Keeping one direction of a positive remainder for a well between two plateaus

(a) A particle on the line has H = −d²/dx² + V with V = −9 tanh³x + 20 tanh²x − (1/2) tanh x (ħ²/2m = 1). E₀ is its lowest energy. Compare V with a solvable potential, then improve that bound by the Cauchy–Schwarz inequality.
(b) As in (a), with V = −9 tanh³x + 20 tanh²x − 9 tanh x.

Bounds are rounded outwards (lower ones down, upper ones up). Percentages come from the rounded numbers as printed.

(a) Put t = tanh x ∈ (−1, 1), so that t′ = 1 − t² and V = −9t³ + 20t² − t/2, which tends to 59/2 on the left and 21/2 on the right.

With the Rosen–Morse potential V₀ = 63t²/4 − 7t/2, H₀ has levels eₙ = 63/4 − (7/2 − n)² − (49/16)/(7/2 − n)² while 7/2 − n > √7/2, and a continuum from 49/4. It has φ = e^(x/2) (sech x)^(7/2) at energy e₀ = 13/4 and a gap Δ = 144/25 above it. The remainder P = V − V₀ + 7/4 is nonnegative,
  V − V₀ + 7/4 = −9t³ + 17t²/4 + 3t + 7/4 = (1 − t)[9(t + 19/72)² + 647/576] ≥ 0
and dropping it gives E₀ ≥ 13/4 − 7/4 = 3/2.

Keep instead P ≥ |Pφ⟩⟨Pφ|/⟨P⟩ and H₀ ≥ e₀ + Δ(1 − |φ⟩⟨φ|). Their sum exceeds e₀ by at least the lower eigenvalue δ of a 2 × 2 matrix on the span of φ and Pφ, with trace Δ + ⟨P²⟩/⟨P⟩ and determinant Δ⟨P⟩. Averaging over the normalized φ², (n + 7)⟨tⁿ⁺¹⟩ = n⟨tⁿ⁻¹⟩ + ⟨tⁿ⟩, so ⟨t⟩ = 1/7, ⟨t²⟩ = 1/7, ⟨t³⟩ = 1/21, ⟨t⁴⟩ = 1/21, ⟨t⁵⟩ = 5/231 and ⟨t⁶⟩ = 5/231. Then
  ⟨P⟩ = ⟨−9t³ + 17t²/4 + 3t + 7/4⟩ = −3/7 + 17/28 + 3/7 + 7/4 = 33/14
  ⟨P²⟩ = ⟨81t⁶ − 153t⁵/2 − 575t⁴/16 − 6t³ + 191t²/8 + 21t/2 + 49/16⟩ = 135/77 − 255/154 − 575/336 − 2/7 + 191/56 + 3/2 + 49/16 = 1403/231
  trace = 144/25 + (1403/231)/(33/14) = 226966/27225 and determinant = 2376/175
so E₀ ≥ 3/2 + δ = 3/2 + 113483/27225 − √((113483/27225)² − 2376/175) > 3.719. From above, φ itself gives E₀ ≤ 3/2 + 33/14 = 27/7 < 3.858.

Take ψ = (1 − 2t/3)φ with φ = e^x·(sech x)^(7/2), so that ψ′/φ = 3t² − 25t/6 + 1/3. Averaging over the normalized φ², (n + 7)⟨tⁿ⁺¹⟩ = n⟨tⁿ⁻¹⟩ + 2⟨tⁿ⟩, so ⟨t⟩ = 2/7, ⟨t²⟩ = 11/56, ⟨t³⟩ = 3/28, ⟨t⁴⟩ = 9/112 and ⟨t⁵⟩ = 3/56. Then
  norm = ⟨4t²/9 − 4t/3 + 1⟩ = 11/126 − 8/21 + 1 = 89/126
  kinetic = ⟨9t⁴ − 25t³ + 697t²/36 − 25t/9 + 1/9⟩ = 81/112 − 75/28 + 7667/2016 − 50/63 + 1/9 = 261/224
  potential = ⟨−4t⁵ + 188t⁴/9 − 323t³/9 + 62t²/3 − t/2⟩ = −3/14 + 47/28 − 323/84 + 341/84 − 1/7 = 43/28
and E₀ ≤ (261/224 + 43/28)/(89/126) = 5445/1424 < 3.824.

So 3.719 ≤ E₀ ≤ 3.824, a gap of 2.7% of the zero-point energy (3.82). Numerically (uncertified) E₀ ≈ 3.8194. On the same scale the lower bounds 1.500 and 3.719 miss it by 61% and 2.6%, and the upper bounds 3.858 and 3.824 by 1.0% and 0.12%. The projection recovers 96% of what dropping P lost.

(b) Put t = tanh x ∈ (−1, 1), so that t′ = 1 − t² and V = −9t³ + 20t² − 9t, which tends to 38 on the left and 2 on the right.

With the Rosen–Morse potential V₀ = 12t² − 9t, H₀ has levels eₙ = 12 − (3 − n)² − (81/4)/(3 − n)² while 3 − n > 3√2/2, and a continuum from 3. It has φ = e^(3x/2) sech³x at energy e₀ = 3/4 and a gap Δ = 9/4 above it. The remainder P = V − V₀ + 1 is nonnegative,
  V − V₀ + 1 = −9t³ + 8t² + 1 = (1 − t)[9(t + 1/18)² + 35/36] ≥ 0
and dropping it gives E₀ ≥ 3/4 − 1 = −1/4.

Averaging over the normalized φ², (n + 6)⟨tⁿ⁺¹⟩ = n⟨tⁿ⁻¹⟩ + 3⟨tⁿ⟩, so ⟨t²⟩ = 5/14, ⟨t³⟩ = 29/112, ⟨t⁴⟩ = 23/112, ⟨t⁵⟩ = 37/224 and ⟨t⁶⟩ = 31/224. Then
  ⟨P⟩ = ⟨−9t³ + 8t² + 1⟩ = −261/112 + 20/7 + 1 = 171/112
  ⟨P²⟩ = ⟨81t⁶ − 144t⁵ + 64t⁴ − 18t³ + 16t² + 1⟩ = 2511/224 − 333/14 + 92/7 − 261/56 + 40/7 + 1 = 587/224
  trace = 9/4 + (587/224)/(171/112) = 2713/684 and determinant = 1539/448
so E₀ ≥ −1/4 + δ = −1/4 + 2713/1368 − √((2713/1368)² − 1539/448) > 1.027. From above, φ itself gives E₀ ≤ −1/4 + 171/112 = 143/112 < 1.277.

Take ψ = (1 − t/2)φ with φ = e^(2x) sech³x, so that ψ′/φ = 2t² − 4t + 3/2. Averaging over the normalized φ², (n + 6)⟨tⁿ⁺¹⟩ = n⟨tⁿ⁻¹⟩ + 4⟨tⁿ⟩, so ⟨t⟩ = 2/3, ⟨t²⟩ = 11/21, ⟨t³⟩ = 3/7, ⟨t⁴⟩ = 23/63 and ⟨t⁵⟩ = 20/63. Then
  norm = ⟨t²/4 − t + 1⟩ = 11/84 − 2/3 + 1 = 13/28
  kinetic = ⟨4t⁴ − 16t³ + 22t² − 12t + 9/4⟩ = 92/63 − 48/7 + 242/21 − 8 + 9/4 = 95/252
  potential = ⟨−9t⁵/4 + 14t⁴ − 125t³/4 + 29t² − 9t⟩ = −5/7 + 46/9 − 375/28 + 319/21 − 6 = 7/36
and E₀ ≤ (95/252 + 7/36)/(13/28) = 16/13 < 1.231.

So 1.027 ≤ E₀ ≤ 1.231, a gap of 26% of the binding energy (0.776 below the continuum at 2). Numerically (uncertified) E₀ ≈ 1.2238. On the same scale the lower bounds −0.250 and 1.027 miss it by 190% and 25%, and the upper bounds 1.277 and 1.231 by 6.9% and 0.93%. The projection recovers 87% of what dropping P lost.